Delsarte–Yudin bounds for 39 axes on ℝP² with the double-Gaussian potential exp(−4r²) − 0.25 exp(−r²)

N = 39 undirected axes in ℝ³ act as classical particles. Two at an angle θ have the distance r = sin θ. The energy E sums exp(−4r²) − 0.25 exp(−r²) over all 741 pairs, and E₀ is its minimum. Particles may coincide.

Bounds, including those on the energy's second difference in N, are rounded outwards (lower ones down, upper ones up). Gaps and the slack on the trial come from the printed bounds.

Write exp(−4r²) − 0.25 exp(−r²) as f(t), with t = cos²θ. The zonal polynomials of ℝP² are P₁ = (3t − 1)/2, P₂ = (35t² − 30t + 3)/8, P₃ = (231t³ − 315t² + 105t − 5)/16, P₄ = (6435t⁴ − 12012t³ + 6930t² − 1260t + 35)/128, P₅ = (46189t⁵ − 109395t⁴ + 90090t³ − 30030t² + 3465t − 63)/256, … By the addition theorem, each structure factor S_k = 1 + (2/39) Σ_pairs P_k(t) is a sum of squares. For h = Σ c_k P_k,
E = 760.5 c₀ − 19.5 h(1) + Σ_pairs (f − h) + 19.5 Σ_(k≥1) c_k S_k,
so E₀ ≥ 760.5 c₀ − 19.5 h(1) if h ≤ f and c₁, c₂, … ≥ 0. Numerically f = 0.0162 + 0.323 P₁ + 0.263 P₂ + 0.109 P₃ + 0.0311 P₄ + 0.00687 P₅ + 0.00124 P₆ + 0.000190 P₇ + (2.52×10⁻⁵) P₈ + … No coefficient with 1 ≤ k ≤ 20 is below −10⁻⁵.

Linear programs find h, and interval arithmetic proves h ≤ f. The dual optimum (uncertified) gives a particle w partners at each contact point t, and its first negative S_k shows the least degree worth trying next.
degree | t (w) with w ≥ 0.01 | f(t) | lower bound | next S_k ≤ −0.002 (k ≤ 30) | seconds
1 | 0.316 (38) | −0.061 | −45.5 | S₂ = −13 | 0.05
2 | 0 (16.8), 0.567 (21.2) | −0.074, 0.015 | −18.2 | S₃ = −10 | 0.04
3 | 0.108 (24.6), 0.697 (13.4) | −0.074, 0.113 | −6.07 | S₄ = −8.3 | 0.07
4 | 0 (10.6), 0.268 (18), 0.767 (9.4) | −0.074, −0.067, 0.196 | −2.968 | S₅ = −6.4 | 0.05
5 | 0.051 (17.3), 0.395 (13.5), 0.804 (7.2) | −0.074, −0.048, 0.251 | −2.4123 | S₆ = −4.4 | 0.06
7 | 0.019 (11), 0.186 (11.4), 0.498 (9.6), 0.824 (5.9) | −0.074, −0.072, −0.017, 0.285 | −2.34017 | S₁₀ = −5.2 | 0.07
10 | 0 (5.9), 0.074 (8.6), 0.223 (8.5), 0.505 (9.2), 0.825 (5.9) | −0.074, −0.074, −0.07, −0.014, 0.287 | −2.34002 | S₁₁ = −3.8 | 0.07
14 | 0.005 (7.5), 0.095 (6.9), 0.194 (7.1), 0.435 (6.4), 0.558 (4.3), 0.826 (5.8) | −0.074, −0.074, −0.072, −0.038, 0.01, 0.289 | −2.33982 | S₁₆ = −0.83 | 0.09
30 | 0 (2.7), …, 0.437 (6.2), 0.471 (0.19), 0.56 (4.2), 0.826 (5.7) | −0.074, …, −0.037, −0.027, 0.011, 0.289 | −2.33982 | – | 0.2

The best of 300 descents has, numerically, the point group Th, 5 kinds of site (12 + 12 + 6 + 6 + 3) and the Delaunay coordinations 5 (×6), 6 (×33), with t from 0 to 0.842. Its S_k start 0, 3×10⁻⁸, 6.7×10⁻⁵, 1.5×10⁻⁵, 0.0088, 0.069, 0.13, 5.5. Its verified energy gives −2.33982 ≤ E₀ ≤ −2.33645. Random positions average 11.97, so the correlation energy (the amount that the upper bound saves) is 14.31. Relative to the correlation energy, the gap is 302% at degree 1, 111% at 2, 26% at 3, 4.4% at 4, 0.53% at 5, 0.026% at 7, 0.025% at 10, 0.024% at 14 and 0.024% at 30.

A short certificate is exactly
h = 0.016125 + 0.32272 P₁ + 0.26263 P₂ + 0.10862 P₃ + 0.03094 P₄ + 0.00672 P₅ + 0.00113 P₆ + 0.00012 P₇,
with h ≤ f proved on 11 subintervals. It has h(1) = 0.749005 against f(1) = 0.75, so E₀ ≥ −2.34254. Its slack on the trial is 0.00609. From unrounded values, the S_k supply 51.4% of that, including S₃ (2.3%), S₅ (19.0%), S₆ (24.9%) and S₇ (5.0%). The table shares out the rest, assigning the trial's pairs to the nearest local minimum of f − h.
t | P₁, P₂, P₃, P₄, P₅, P₆, P₇ | f | h | pairs | share of slack
0 | −0.5, 0.375, −0.313, 0.273, −0.246, 0.226, −0.209 | −0.073654 | −0.073656 | 216 | 13.6%
0.234 | −0.149, −0.263, 0.33, −0.117, −0.148, 0.241, −0.113 | −0.069517 | −0.069519 | 210 | 12.7%
0.503 | 0.255, −0.404, −0.155, 0.295, 0.124, −0.243, −0.107 | −0.015119 | −0.015120 | 201 | 6.8%
0.822 | 0.733, 0.249, −0.202, −0.406, −0.307, −0.026, 0.231 | 0.281426 | 0.281420 | 114 | 15.5%

The same h gives E₀ ≥ 0.0080625N² − 0.3745025N for every N.
N | lower | upper
37 | −2.81903 | −2.81017
38 | −2.58885 | −2.58039
39 | −2.34254 | −2.33645
40 | −2.08010 | −2.07425
41 | −1.80154 | −1.79616
With the best bounds for 39, this puts E₀(40) − 2E₀(39) + E₀(38) between 0.003 and 0.025.